Bounds on the spread of a π₁ hole in 2-fluoropyridine

2-Fluoropyridine, C₅H₄FN, is the planar ring N–C(F)–CH–CH–CH–CH, numbered 1 to 6 in that order, with F7 on C2. The ring atoms lie on a circle in the yz plane, with z pointing from its centre to N1 and numbers increasing from +z towards +y, and outside bonds are radial. It has N1–C2 = 1.31, C2–C3 = 1.40, C3–C4 = 1.40, C4–C5 = 1.40, C5–C6 = 1.40, C6–N1 = 1.33, C2–F7 = 1.33 and C–H = 1.09 Å. Ĥ is the Coulomb Hamiltonian of 8 π electrons (42 more are frozen) in 7 orbitals: π₁² π₂² π₃² π₄² of Hartree–Fock (RHF) in cc-pVDZ, and the 3 virtual π combinations closest to the STO-3G space. Its rounded integrals define a finite-basis problem, not the continuum one. Energies are in eV, with totals counted from E(RHF) = −345.575 Eh. The Fock levels are π₁ −19.16 (81% on F7), π₂ −14.82 (27% on N1), π₃ −10.74 (36% on C4), π₄ −9.55 (29% on C5), π₅ 5.44 (34% on C4), π₆ 5.84 (34% on C2) and π₇ 11.86. Percentages are uncertified weights of orbitals on atoms and, below, of vectors in excitations i → a of the RHF determinant (only the largest are listed).

ψ is the lowest of 490 ¹A′ states (in Cs). An electron is suddenly removed from π₁. Bound the probability F(t) that the ion is left less than t above ψ, from k Lanczos steps on the normalized hole state. Their diagonal and off-diagonal elements a_k and b_k are fixed by its first 2k energy moments (ψ comes from an untimed, verified diagonalization). Bounds are rounded outwards. Widths are taken from the printed bounds; other table entries, intermediate steps and diagnostics use unrounded values.

The π₁ spin orbital has occupation 0.9980, and its hole spreads over 784 ²A″ states with mean a₁ = 19.117, against Koopmans' 19.16. The variance, b₁² = 3.915², is 27% π₁ π₄ → π₆, 17% π₁ π₂ → π₆ and 11% π₁² → π₆. By Cantelli, F(15) ≤ 3.915²/(3.915² + 4.117²) ≈ 0.475 and F(27) ≥ 7.883²/(3.915² + 7.883²) ≈ 0.802.

With a₂ = 38.920 and b₂ = 11.292, the orthonormal polynomials at t = 21 are p₁ = 1.883/3.915 = 0.4810 and p₂ = (−17.920×0.4810 − 3.915)/11.292 = −1.1100. So a line at 21 can hold at most 1/(1 + 0.4810² + 1.1100²) < 0.407. It does so when the Lanczos matrix is extended to 3×3 with the diagonal element 21 − 11.292×0.4810/(−1.1100) ≈ 25.9, which gives the rounded weights 0.5780 at 17.1, 0.4060 at 21 and 0.0160 at 45.9. By the Chebyshev–Markov–Stieltjes inequalities, its weight below t, without and with that line, encloses the true one: F(21) is in [0.577, 0.985]. No gap is needed.

The chain goes on with (a, b) = (40.9, 9.0), (41.9, 19.7), …, and 32 steps take 18 ms. The table bounds F(t), and its last row the most that any cell of a fine partition of the energy axis can hold:
t | k = 1 | k = 2 | k = 4 | k = 8 | k = 16 | k = 32
15 | [0, 0.475] | [0, 0.178] | [0, 0.023] | [0, 0.014] | [0, 0.003] | [0, 0.001]
17 | [0, 0.774] | [0, 0.560] | [0, 0.219] | [0, 0.151] | [0, 0.056] | [0, 0.006]
18 | [0, 0.925] | [0, 0.898] | [0, 0.888] | [0, 0.875] | [0.003, 0.861] | [0.089, 0.821]
19 | [0, 1] | [0.060, 0.981] | [0.482, 0.939] | [0.604, 0.929] | [0.712, 0.913] | [0.779, 0.870]
20 | [0.048, 1] | [0.347, 0.983] | [0.743, 0.944] | [0.803, 0.934] | [0.825, 0.927] | [0.854, 0.922]
21 | [0.187, 1] | [0.577, 0.985] | [0.822, 0.949] | [0.855, 0.939] | [0.871, 0.933] | [0.907, 0.925]
23 | [0.495, 1] | [0.787, 0.987] | [0.874, 0.960] | [0.890, 0.951] | [0.911, 0.939] | [0.920, 0.933]
27 | [0.802, 1] | [0.900, 0.991] | [0.908, 0.987] | [0.920, 0.976] | [0.929, 0.965] | [0.937, 0.953]
any one line | ≤ 1 | ≤ 0.98 | ≤ 0.93 | ≤ 0.92 | ≤ 0.87 | ≤ 0.80

Diagonalization (uncertified) finds the main lines 0.32 at 17.80 (29% π₁ hole), 0.13 at 17.98 (32% π₃ π₄ → π₅), 0.37 at 18.09 (34% π₁ hole) and 0.088 at 19.63 (18% π₃² → π₅). The widest interval left, at t = 18, is 0.02 eV from the line at 17.98. No line has half the weight, but 32 steps do not prove it.

For each hole, the same bounds on F at a window's two ends bound the weight in it:
hole | occupation | a₁ | b₁ | k | heaviest Ritz line | window | weight in it
π₁ | 0.998 | 19.12 | 3.92 | 32 | 0.765 at 17.98 | 16 to 20 | [0.853, 0.921]
π₂ | 0.983 | 15.19 | 3.30 | 32 | 0.744 at 13.52 | 12 to 16 | [0.743, 0.745]
π₃ | 0.962 | 11.49 | 3.26 | 32 | 0.931 at 10.65 | 9 to 13 | [0.930, 0.931]
π₄ | 0.961 | 10.29 | 2.93 | 32 | 0.954 at 9.68 | 8 to 12 | [0.954, 0.955]